Diamagnetism and the Landau bound combined

(a) A particle in the plane has H = Π² + V, where Π = p − A and ħ = 2m = 1. The field curl A is B = 3r² + 4, and V = r⁶/2. Enclose its lowest energy E₀ over all angular momenta.
(b) As in (a), with V = 3r⁶.
(c) As in (a), with V = 4r⁶.

Bounds are rounded outwards (lower ones down, upper ones up). Gaps and percentages come from the rounded numbers as printed.

(a) As [Π₁, Π₂] = iB, Π² − B is a square. By the diamagnetic inequality also Π² ≥ div W − W² for any radial field W, with div W = W′ + W/r. Mixing them in shares θ and 1 − θ gives H ≥ U = V + θB + (1 − θ)(div W − W²).

θ = 1 has U = r⁶/2 + 3r² + 4, and so E₀ ≥ 4.

θ = 0 with W = r³/2 + r has
  U = r⁶/2 + (−r⁶/4 − r⁴ + r² + 2) = r⁶/4 − r⁴ + r² + 2
  U − 2 = r⁶/4 − r⁴ + r² = (1/4)r²(r² − 2)² ≥ 0
so E₀ ≥ 2.

θ = 9/10 with W = 5r has
  U = r⁶/2 + (9/10)(3r² + 4) + (1/10)(10 − 25r²) = r⁶/2 + r²/5 + 23/5
  U − 23/5 = r⁶/2 + r²/5 ≥ 0
so E₀ ≥ 23/5 = 4.6.

Upper bound. Take A azimuthal, of size 3r³/4 + 2r. Radial states see the potential 17r⁶/16 + 3r⁴ + 4r². The state ψ = e^(−ar²/2) has ⟨rⁿ⁺²⟩/⟨rⁿ⟩ = (n + 2)/(2a), and kinetic energy a. So ⟨H⟩ = a + 51/(8a³) + 6/a² + 4/a, which has a minimum near a = 3.13, and a = 3 gives E₀ ≤ 3 + 17/72 + 2/3 + 4/3 = 377/72 < 5.24.

So 4.60 ≤ E₀ ≤ 5.24, a gap of 13% of ⟨Π²⟩ (5.10). Numerically (uncertified) E₀ ≈ 5.185. On the same scale the lower bounds 4.00, 2.00 and 4.60 miss it by 23%, 62% and 11%, and the upper by 1.1%.

(b) θ = 1 has U = 3r⁶ + 3r² + 4, and so E₀ ≥ 4.

θ = 0 with W = r³ + 5r/3 has
  U = 3r⁶ + (−r⁶ − 10r⁴/3 + 11r²/9 + 10/3) = 2r⁶ − 10r⁴/3 + 11r²/9 + 10/3
  U − 19/6 = 2r⁶ − 10r⁴/3 + 11r²/9 + 1/6 = 2r²(r² − 7/8)² + (1/6)(r² − 1)² + 7r²/288 ≥ 0
so E₀ ≥ 19/6 > 3.166.

θ = 3/4 with W = 3r³/2 + 7r/2 has
  U = 3r⁶ + (3/4)(3r² + 4) + (1/4)(−9r⁶/4 − 21r⁴/2 − 25r²/4 + 7) = 39r⁶/16 − 21r⁴/8 + 11r²/16 + 19/4
  U − 14/3 = 39r⁶/16 − 21r⁴/8 + 11r²/16 + 1/12 = (r² − 2/3)²(39r²/16 + 17/128) + (63/128)(r² − 2/9)² ≥ 0
so E₀ ≥ 14/3 > 4.666.

Upper bound. Take A azimuthal, of size 3r³/4 + 2r. Radial states see the potential 57r⁶/16 + 3r⁴ + 4r². The state ψ = e^(−ar²/2) has ⟨rⁿ⁺²⟩/⟨rⁿ⟩ = (n + 2)/(2a), and kinetic energy a. So ⟨H⟩ = a + 171/(8a³) + 6/a² + 4/a, which has a minimum near a = 3.54, and a = 7/2 gives E₀ ≤ 7/2 + 171/343 + 24/49 + 8/7 = 3863/686 < 5.632.

So 4.666 ≤ E₀ ≤ 5.632, a gap of 19% of ⟨Π²⟩ (5.18). Numerically (uncertified) E₀ ≈ 5.5472. On the same scale the lower bounds 4.000, 3.166 and 4.666 miss it by 30%, 46% and 17%, and the upper by 1.6%.

(c) θ = 1 has U = 4r⁶ + 3r² + 4, and so E₀ ≥ 4.

θ = 0 with W = 4r³/3 + 5r/3 has
  U = 4r⁶ + (−16r⁶/9 − 40r⁴/9 + 23r²/9 + 10/3) = 20r⁶/9 − 40r⁴/9 + 23r²/9 + 10/3
  U − 10/3 = 20r⁶/9 − 40r⁴/9 + 23r²/9 = (20/9)r²(r² − 1)² + r²/3 ≥ 0
so E₀ ≥ 10/3 > 3.33.

θ = 3/4 with W = 2r³ + 7r/2 has
  U = 4r⁶ + (3/4)(3r² + 4) + (1/4)(−4r⁶ − 14r⁴ − 17r²/4 + 7) = 3r⁶ − 7r⁴/2 + 19r²/16 + 19/4
  U − 19/4 = 3r⁶ − 7r⁴/2 + 19r²/16 = 3r²(r² − 7/12)² + r²/6 ≥ 0
so E₀ ≥ 19/4 = 4.75.

Upper bound. Take A azimuthal, of size 3r³/4 + 2r. Radial states see the potential 73r⁶/16 + 3r⁴ + 4r². Take ψ = (1 + r²)φ with φ = e^(−5r²/2), so that ψ′/φ = −5r³ − 3r. Averaging over the normalized φ², ⟨rⁿ⁺²⟩/⟨rⁿ⟩ = (n + 2)/10, so ⟨r²⟩ = 1/5, ⟨r⁴⟩ = 2/25, ⟨r⁶⟩ = 6/125, ⟨r⁸⟩ = 24/625 and ⟨r¹⁰⟩ = 24/625. Then
  norm = ⟨r⁴ + 2r² + 1⟩ = 2/25 + 2/5 + 1 = 37/25
  kinetic = ⟨25r⁶ + 30r⁴ + 9r²⟩ = 6/5 + 12/5 + 9/5 = 27/5
  potential = ⟨73r¹⁰/16 + 97r⁸/8 + 233r⁶/16 + 11r⁴ + 4r²⟩ = 219/1250 + 291/625 + 699/1000 + 22/25 + 4/5 = 15099/5000
and E₀ ≤ (27/5 + 15099/5000)/(37/25) = 42099/7400 < 5.69.

So 4.75 ≤ E₀ ≤ 5.69, a gap of 18% of ⟨Π²⟩ (5.22). Numerically (uncertified) E₀ ≈ 5.664. On the same scale the lower bounds 4.00, 3.33 and 4.75 miss it by 32%, 45% and 18%, and the upper by 0.50%.